The magnetization curve of the spin-1 Heisenberg trimerized chain

Each cell n ∈ ℤ has spins aₙ, bₙ and cₙ of length 1 (ħ = 1), and

H = H₀ − h Sᶻ_total, with H₀ = Σₙ [aₙ·bₙ + bₙ·cₙ + 0.75 cₙ·aₙ₊₁].

Bound M, the ground state's Sᶻ per cell, for h ≥ 0.

Bounds on energies, M and h are rounded outwards (lower ones down, upper ones up). Widths come from the printed bounds.

Let e(h) be the ground-state energy per cell. At h = 0.9, the translates of

K = a₂·b₂ + 0.4 b₁·c₁ + 0.6 b₂·c₂ + 0.75 c₁·a₂ − 0.9 aᶻ₂ − 0.1 bᶻ₁ − 0.8 bᶻ₂ − 0.7 cᶻ₁ − 0.2 cᶻ₂

add up to H. The lowest sectors of K begin at −4.111 for total Sᶻ = −1 (45 states), −4.184 for 0 (51), −4.172 for 1 (45) and −3.898 for 2 (30). So e(0.9) ≥ −4.184.

Below, L ≤ e comes in the same way from clusters of up to seven spins, with optimized weights. These are separate certificates, which are not printed, and L(0.9) = −4.09 improves on the bound from K. A matrix-product state with ⟨H₀⟩ ≤ ε and magnetization m (both rounded safely) gives e ≤ U = ε − hm, rounded up. Reversing all spins shows that M ≥ 0 for h > 0. A ground state at h is a trial state at h′, so (h′ − h)M ≤ U(h) − L(h′), and the best h′ on each side gives the last column. A cluster certificate proves M = 3 for h > 3.687.

h | ε | m | U | L | proved M
0 | −3.8616 | 0 | −3.8616 | −3.905 | within ±0.20
0.3 | −3.8616 | 0 | −3.8616 | −3.923 | 0 to 0.39
0.6 | −3.7449 | 0.2575 | −3.8994 | −3.979 | 0 to 0.60
0.9 | −3.5789 | 0.479 | −4.01 | −4.09 | 0.14 to 0.81
1.2 | −3.3502 | 0.6969 | −4.1864 | −4.255 | 0.34 to 1.01
1.5 | −3.0557 | 0.9148 | −4.4279 | −4.495 | 0.57 to 1.21
1.8 | −2.7461 | 1.102 | −4.7297 | −4.788 | 0.79 to 1.41
2.1 | −2.2653 | 1.3484 | −5.0969 | −5.152 | 1.02 to 1.65
2.4 | −1.6743 | 1.6109 | −5.5404 | −5.59 | 1.29 to 1.88
2.7 | −0.9424 | 1.8974 | −6.0653 | −6.102 | 1.58 to 2.12
3 | −0.6618 | 2 | −6.6618 | −6.699 | 1.86 to 2.27
3.3 | 0.3897 | 2.3354 | −7.3171 | −7.342 | 2.06 to 2.57
3.6 | 1.6482 | 2.6987 | −8.0671 | −8.088 | 2.41 to 2.95
3.9 | 2.75 | 3 | −8.95 | −8.95 | 3

The trial states stay at m ≈ 0 from h = 0 to 0.3, but with U − L up to 0.0614 there, M is held only loosely. The trial state at h = 0 has, averaged over n, ⟨aₙ·bₙ⟩ = −1.429, ⟨bₙ·cₙ⟩ = −1.429 and ⟨cₙ·aₙ₊₁⟩ = −1.339.

At h = 0.3, the rows 0 and 0.9 give (−3.905 + 3.8616)/0.3 ≤ M ≤ (−3.8616 + 4.09)/0.6. That interval depends on the cluster (a run of sites in the order a₁, b₁, c₁, a₂, …) as follows.

best of up to three clusters of each length, by the sum of both L | L(0) | L(0.9) | M(0.3) | width, as a part of saturation | time
a₁…a₂ | −4.214 | −4.3 | 0 to 0.74 | 25% | 0.05 s
a₁…b₂ | −3.957 | −4.173 | 0 to 0.52 | 17% | 0.2 s
a₁…c₂ | −3.957 | −4.118 | 0 to 0.43 | 14% | 0.3 s
first table (up to 7 spins) | −3.905 | −4.09 | 0 to 0.39 | 13% | 0.4 s

The rounded table can't prove an exactly flat plateau, but it limits how wide one can be. A state of magnetization M has ⟨H₀⟩ ≥ L + hM for every row of the first table. To be a ground state it must lie at or below every trial energy, which is possible only between the fields listed here for chosen values of M.

M | ⟨H₀⟩ ≥ | lowest h | highest h
0 | −3.905 | 0 | (−3.7449 + 3.905)/0.2575 ≤ 0.63
1 | −2.988 | (−2.988 + 3.3502)/(1 − 0.6969) ≥ 1.19 | (−2.2653 + 2.988)/(1.3484 − 1) ≤ 2.08
2 | −0.699 | (−0.699 + 1.6743)/(2 − 1.6109) ≥ 2.50 | (0.3897 + 0.699)/(2.3354 − 2) ≤ 3.25